The spinless Salpeter equation for a particle of mass 1 in a half-screened charge

In the continuum in three dimensions (ħ = c = 1), H = √(p² + 1) + V(r), with V = −0.1(1 + e^(−0.05r))/r. Bound the lowest level E for ℓ = 0 and 1. Gaps are relative to the binding energy below 1.

Bounds are rounded outwards (lower ones down, upper ones up). Gaps and other percentages come from the printed numbers.

Two local substitutes for the root give lower bounds. One is Herbst's inequality, which in the sector ℓ is |p| ≥ C/r with C = 2Γ(ℓ/2 + 1)²/Γ(ℓ/2 + ½)². It's applied after √(p² + 1) ≥ s|p| + √(1 − s²) for any s in [0, 1]. The other uses that the square root is operator monotone: for any φ(r), 1 + p² ≥ M = 1 + φ′ + (2ℓ + 2)φ/r − φ², so H ≥ V + √M if M ≥ 0. From above, the root lies below each tangent (1 + p² + μ²)/(2μ), which gives a Schrödinger operator, and Ritz's method can take it exactly in momentum space. All bounds are proved in interval arithmetic. Brackets show the gap to the best bound on the other side.

For ℓ = 0, where the binding energy is about 0.0167 (uncertified):
- With C = 2/π and s = 0.32, V + 0.32C/r ≥ 0, with its minimum at r → ∞, and the mass adds about 0.94742, so E ≥ 0.9474 (215%).
- φ = 0.14/r + 0.189r/√(1 + r²) gives M = 0.1204/r² + 1 + 0.51408/√(1 + r²) − 0.035721r²/(1 + r²) − 0.189r²/(1 + r²)^(3/2) and E ≥ 0.9818 (9.3%), tightest at r ≈ 3.7 and ∞.
- φ = 0.15/r + 0.174r/√(1 + r²) + 0.374r/(100 + r²) gives M = 0.1275/r² + 1 + 0.4698/√(1 + r²) − 0.030276r²/(1 + r²) + 1.0098/(100 + r²) − 0.174r²/(1 + r²)^(3/2) − 0.130152r²/((100 + r²)√(1 + r²)) − 0.887876r²/(100 + r²)² and E ≥ 0.98255 (4.8%), tightest at r ≈ 3.0 and 9.5.
- φ = 0.05/r + 0.18r/√(1 + r²) + 0.26r/(100 + r²) + 0.08r/(0.04 + r²) gives E ≥ 0.98284 (3.0%), tightest at r ≈ 3.7 and 9.1.
- The best φ solves a Klein–Gordon problem: a validated node count shows 1 + p² ≥ max(0.98314 − V, 0)², so E ≥ 0.98314 (1.2%).
- The nonrelativistic tangent μ = 1 adds 1 to the level of p²/2 + V, at most −0.015810, so E ≤ 0.98419 (6.3%).
- The tangent μ = 1.02 adds about 1.000196 to the level of p²/2.04 + V, at most −0.016196, so E ≤ 0.98400 (5.1%).
- The radial function e^(−0.21r) has ⟨V⟩ = −83433/2209000 ≈ −0.037770 and ⟨p²⟩ = 0.0441, so Jensen's inequality would put its kinetic term below 1.021813. Its momentum density, ∝ p²/(p² + 0.0441)⁴, gives about 1.021245, so E ≤ 0.98348 (2.0%).
- Polynomials of 4, 6 and 8 terms times e^(−0.4r) give E ≤ 0.983482, 0.983360 and 0.983347 (1.2 s).
So 0.98314 ≤ E ≤ 0.983347, a gap of 1.2%. The last Ritz step gained 6.3% of that.

For ℓ = 1, where the binding energy is about 0.00218 (uncertified):
- With C = π/2 and s = 0.13, V + 0.13C/r ≥ 0, with its minimum at r → ∞, and the mass adds about 0.991514, so E ≥ 0.99151 (289%).
- φ = 1.5/r gives M = 2.25/r² + 1 and E ≥ 0.99487 (135%), tightest at r ≈ 12.
- φ = 0.014/r + 10.4/(100 + r) gives M = 0.041804/r² + 1 + 41.3088/(r(100 + r)) − 118.56/(100 + r)² and E ≥ 0.99769 (6.0%), tightest at r ≈ 21.
- φ = 0.12/r + 4.83/(100 + r) + 0.04272r/√(25 + r²) gives M = 0.3456/r² + 1 + 0.2033472/√(25 + r²) − 0.0018249984r²/(25 + r²) + 18.1608/(r(100 + r)) − 0.04272r²/(25 + r²)^(3/2) − 0.4126752r/((100 + r)√(25 + r²)) − 28.1589/(100 + r)² and E ≥ 0.9978119 (0.36%), tightest at r ≈ 13 and 38.
- The best φ gives E ≥ 0.99781967 (0.0072%).
- The nonrelativistic tangent μ = 1 adds 1 to the level of p²/2 + V, at most −0.002163687, so E ≤ 0.99783632 (0.76%).
- The tangent μ = 1.0035 adds about 1.000006104 to the level of p²/2.007 + V, at most −0.002175947, so E ≤ 0.99783016 (0.48%).
- The radial function r e^(−0.085r) has ⟨V⟩ ≈ −0.005765283 and ⟨p²⟩ = 0.007225, so Jensen's inequality would put its kinetic term below 1.003605999. Its momentum density, ∝ p⁴/(p² + 0.007225)⁶, gives about 1.003597658, so E ≤ 0.99783238 (0.58%).
- Polynomials of 4, 6 and 8 terms times r e^(−0.12r) give E ≤ 0.997822369, 0.997819900 and 0.997819826 (1.6 s).
So 0.99781967 ≤ E ≤ 0.997819826, a gap of 0.0072%. The last Ritz step gained 47% of that.

The step from ℓ = 0 to ℓ = 1 is therefore between 0.01447 and 0.01468.